14 particles with the Yukawa repulsion exp(−2r)/r in a periodic 2D cell

14 identical classical particles lie in a periodic cell of area 14, which is a square. They and their images interact by v(r) = exp(−2r)/r. Enclose e₀, the least value of the energy per particle e.

Bounds, including those on the frustration, are rounded outwards (lower ones down, upper ones up). Gaps come from the printed bounds.

The edges are 3.742, 3.742, and the wave exp(2πik·x) with indices (n₁ n₂) has k² = q/14, where q = n₁² + n₂². Take Ewald's split v = s + w with s = ∫ exp(−τr²) exp(−1/τ) dτ/√(πτ) over τ > π, and let a hat denote the Fourier transform. Then e = b + ½ Σ s(r) + ½ Σ m ŵ(k). The first sum is over a particle's partners and images, averaged over particles, and the second over k ≠ 0, with m = |Σ exp(2πik·x)|²/196. The constant is b = [ŵ(0) − w(0)]/2 = 0.36505. Both sums are nonnegative, so e₀ ≥ 0.3650.

A Bravais lattice fits if its reciprocal basis has integer indices with determinant ±14. The best found are:
basis | q | first three r (partners) | ½ Σ s | ½ Σ m ŵ | e, at most
(3 −2) (1 4) | 13, 17 | 0.964 (2), 1.102 (2), 1.195 (2) | 0.0184 | 0.0159 | 0.3994
(1 3) (4 −2) | 10, 20 | 0.845 (2), 1.195 (2), 1.363 (2) | 0.03388 | 0.02806 | 0.4270
(2 −2) (3 4) | 8, 25 | 0.756 (2), 1.336 (2), 1.439 (2) | 0.0617 | 0.0492 | 0.4760
(1 2) (6 −2) | 5, 40 | 0.598 (2), 1.195 (2), 1.69 (2) | 0.184 | 0.134 | 0.684
None of 304 numerical descents beats the first.

Following Delsarte and Yudin, move a function g(x) = Σ g_k cos(2πk·x)/14 from the first sum to the second. Both stay nonnegative if g lies below s summed over images and g_k ≥ −ŵ(k), and the bound rises by [g₀ − g(0)]/2. Linear programs find g, and Taylor bounds on boxes prove the inequality. Gaps are relative to the 0.0344 between b and the upper bound. Unused waves have g_k = 0, so their ½ Σ m ŵ is dropped, which is listed for the best trial on the same scale. The relaxed (dual) optimum can give an unused wave an impossible m ≤ −0.002, and the first with k² < 5.5 is named.
q up to | waves | lower bound | gap | dropped | violated | seconds
4 | 12 | 0.3682 | 91% | 46% | m(2 1) = −0.28 | 0.09
9 | 28 | 0.3786 | 60% | 46% | m(3 1) = −0.17 | 0.2
13 | 44 | 0.3826 | 49% | 15% | m(4 2) = −0.15 | 0.2
29 | 96 | 0.3946 | 14% | under 0.1% | m(4 4) = −0.025 | 0.2
45 | 144 | 0.3949 | 13% | under 0.1% | m(8 1) = −0.049 | 0.2
68 | 220 | 0.3949 | 13% | under 0.1% | m(7 5) = −0.052 | 0.1
So 0.3949 ≤ e₀ ≤ 0.3994.

Some waves of the best certificate, with m averaged over those related by symmetry (uncertified; 0 means zero within the solvers' tolerance):
indices | number | q | k | ŵ | ŵ + g_k | m, relaxed | m, trial
(1 0) | 4 | 1 | 0.267 | 0.716 | 0.729 | 0 | 0
(1 1) | 4 | 2 | 0.378 | 0.436 | 0.437 | 0 | 0
(2 0) | 4 | 4 | 0.535 | 0.191 | 0.179 | 0 | 0
(2 1) | 8 | 5 | 0.598 | 0.132 | 0.116 | 0 | 0
(2 2) | 4 | 8 | 0.756 | 0.0485 | 0.0287 | 0 | 0
(3 0) | 4 | 9 | 0.802 | 0.0355 | 0.0181 | 0 | 0
(3 1) | 8 | 10 | 0.845 | 0.0261 | 0.00894 | 0 | 0
(3 2) | 8 | 13 | 0.964 | 0.0108 | 0 | 0.13 | 0.25
(4 0) | 4 | 16 | 1.069 | 0.00464 | 0 | 0.097 | 0
(4 1) | 8 | 17 | 1.102 | 0.00352 | 0 | 0.40 | 0.25
(3 3) | 4 | 18 | 1.134 | 0.00268 | 0 | 0.38 | 0
(4 2) | 8 | 20 | 1.195 | 0.00156 | 0.00021 | 0 | 0.25
Over all waves, and from unrounded values, the trial's ½ Σ (ŵ + g_k) m is 6% of the gap, with 5% from (4 2), and its pairs' s − g is the rest.

The infinite triangular crystal has e = 0.39354. This cell provably frustrates it, by between 0.0013 and 0.0059 per particle.